A spin-1 Coulomb problem with spin–orbit coupling along one axis, in a Zeeman field

In effective atomic units, H = ½p² + 0.2S_yp_z − 0.05S_z − 1/r, with spin-1 matrices S. Enclose E, the lowest level with L_z = m = 0 and even parity under z → −z combined with 2S_z² − 1, in the 3D continuum.

Bounds, including intermediate ones, are rounded outwards (lower ones down, upper ones up), and each ε up to which W ≥ 0 is proved is rounded down. Gaps and percentages come from the printed numbers.

Without the attraction, H₀ has the lowest band ½p² − √((0.2p_z)² + 0.05²). At its minimum the spin lies along the field, and the energy is E₀ = −0.05.

Absorbing the coupling into a matrix gauge field costs at most 0.04/2, so the diamagnetic inequality gives E ≥ −0.5 − 0.02 − 0.05 = −0.57. Giving 0.415p² to the attraction puts its lowest level in this sector, n = 1, at −0.5/0.83. Then the band of H₀ − 0.415p² starts at −0.2²/0.34 − 0.17·0.05²/0.08 ≥ −0.1230. Together, E ≥ −0.7255. From above, the trial function e^(−λr) with nℓ, spin = 1s, +1 has ⟨H⟩ = 0.5λ² − λ − 0.05, and λ = 1 gives E ≤ −0.55.

To prove E ≥ ε, show that H − ε has no negative eigenvalue. For a share t of the kinetic energy, write H − ε = [t(p² + λ²)/2 − 1/r] + W. The bracket is diagonal in the Sturmians, which are Coulomb functions with the common exponent λ and ⟨1/r⟩ = 1. Its entries are tλn − 1, with n = radial nodes + ℓ + 1, so only the first few are negative. If W ≥ 0, then W ≥ WP(PWP)⁻¹PW for any projector P (Aronszajn), and with P on a few Sturmians that leaves a finite matrix.

Now P takes all Sturmians with n ≤ N. The upper bound is Rayleigh–Ritz's in the same shells, with its own λ, and both are checked in interval arithmetic.
N | functions | λ | t | lower | upper | gap/binding | seconds, given λ
1 | 2 | 1 | 0.85 | −0.5643 | −0.550 | 0.028 | 0.009
2 | 5 | 1 | 0.84 | −0.560181 | −0.55981 | 7.3e-4 | 0.01
3 | 10 | 1 | 0.847 | −0.5601071 | −0.5601002 | 1.4e-5 | 0.01
5 | 24 | 1 | 0.84 | −0.5601059643 | −0.5601059627 | 3.1e-9 | 0.01
The binding energy obeys 0.5101059627 ≤ E₀ − E ≤ 0.5101059643, and relative gaps use its lower end. The earlier lower bounds fall short of the best upper one by 1.9% (diamagnetic inequality) and 32% (shared kinetic energy).

At N = 3 and λ = 1, a small t leaves more Sturmians with tλn < 1, and a large t makes W ≥ 0 fail sooner:
t | 1/(tλ) | W ≥ 0 is proved up to ε = | lower
0.08 | 12.5 | −0.0900 | none found
0.2 | 5.00 | −0.1500 | none found
0.5 | 2.00 | −0.3057 | −0.560118
0.847 | 1.18 | −0.5591 | −0.5601071
0.92 | 1.09 | −0.7125 | −0.713

The best Ritz function's moments (uncertified), with the first trial's in brackets, are ⟨1/r⟩ ≈ 1.00 (1.00), ⟨r⟩ ≈ 1.50 (1.50), ⟨S_yp_z⟩ ≈ −0.111 (0) and ⟨S_z⟩ ≈ 0.964 (1.00). The weights of ℓ = 0, 1 and 2 are 0.9805, 0.0191 and 3.4e-4.

Other levels, bounded the same way:
sector | level | lower | upper | level − E ≥ | ≤
m = 0, odd parity | 1 | −0.52021 | −0.52019 | 0.03989 | 0.03992
m = 1, even parity | 1 | −0.18236 | −0.18235 | 0.37774 | 0.37776
m = 1, odd parity | 1 | −0.15015 | −0.15014 | 0.40995 | 0.40997

Varying the Zeeman field:
Zeeman field | E₀ | binding at least | at most
0 | −0.02 | 0.49998 | 0.50001
0.025 | −0.02781 | 0.50866 | 0.50868
0.05 | −0.05 | 0.51010 | 0.51011
0.1 | −0.1 | 0.50886 | 0.50887
0.2 | −0.2 | 0.50746 | 0.50748
So the binding energy isn't monotonic in it.